7 repelling beads joined by 8 springs into two beads bridged by strands of 1, 3 and 4 springs

Classical beads a to g move in a plane. Each of the springs ab, ad, bc, bg, cd, ce, ef, fg has the energy r²/2, and each of the 21 pairs of beads adds 1/r, r being their distance. Springs can cross. Enclose the lowest energy E₀.

Bounds are rounded outwards (lower ones down, upper ones up), the best c down, and energies in other dimensions up. Gaps come from the printed bounds.

For any w > 0, 1/r ≥ m(w) − wr²/2 with m = (3/2)w^(1/3), and equality at w = 1/r³. Giving each pair a weight w leaves Σ m(w) plus a quadratic form in the positions, with the matrix Ω = L − L(w), where L is the springs' graph Laplacian and L(w) that of the weights. So Ω ⪰ 0 proves E₀ ≥ Σ m(w).

Equal weights. The degrees are 2, 3, 3, 2, 2, 2, 2, and det(λ − L) = λ(λ³ − 7λ² + 14λ − 7)(λ³ − 9λ² + 24λ − 19). Its lowest nonzero root, 0.753, must cover the eigenvalue 7w of L(w), so w = 0.1075 (rounded down) and E₀ ≥ 14.97.

Paths. There are 8, 9, 4 pairs at graph distances D = 1, 2, 3. Try w = c/D³. By Cauchy–Schwarz a pair's r² is at most D times the sum of r² along a shortest path, so it loads each spring there by c/D², shared equally among such paths. The loads, divided by c, are
bg ce: 1 + 3/4 + 2/9 = 1.9722
bc: 1 + 3/4 + 1/9 = 1.8611
ab cd: 1 + 2/4 + 2/9 = 1.7222
ef fg: 1 + 2/4 + 1/9 = 1.6111
ad: 1 + 1/4 + 1/9 = 1.3611
Loads up to 1 keep Ω ⪰ 0, so c ≈ 0.5070. The unrounded c gives m ≈ 1.1961, 0.5981, 0.3987 and E₀ ≥ 16.54. Testing Ω directly allows c = 0.6081, for 17.57.

Free weights. E is convex in the Gram matrix of the beads, so its minimum in 6 dimensions is easy to find, and its unrounded distances give the best w, here rounded down.
pairs | D | r | w | m
ab cd | 1 | 1.240 | 0.524 | 1.20930
ad | 1 | 1.119 | 0.713 | 1.34005
bc | 1 | 1.260 | 0.5 | 1.19055
bg ce | 1 | 1.313 | 0.441 | 1.14175
ef fg | 1 | 1.194 | 0.588 | 1.25666
ac bd | 2 | 1.717 | 0.197 | 0.87280
ag de | 2 | 2.543 | 0.0608 | 0.58983
be cg | 2 | 2.021 | 0.121 | 0.74191
bf cf | 2 | 2.112 | 0.106 | 0.70989
eg | 2 | 1.874 | 0.151 | 0.79876
ae dg | 3 | 2.926 | 0.0399 | 0.51256
af df | 3 | 3.301 | 0.0277 | 0.45386
Ω has the diagonal 0.438, 1.111, 1.111, 0.438, 0.598, 0.557, 0.598, and exact elimination finds only the positive pivots 0.438, 0.593, 0.885, 0.04, 0.007, 0.006. So E₀ ≥ 18.3064. Weights of 14 digits (<0.01 s) give 18.315897, and with the best of 150 descents in 2D,
18.315897 ≤ E₀ ≤ 18.315898.

Relative to the upper bound, the gap is 18% with equal weights, 9.7% with paths, 4.1% with the best c and under 0.0001% with free weights. The relaxed optimum spans 2 dimensions (numerically), with Σx² = 9.76, 3.18 along its principal axes. In 1D the best found is 21.264.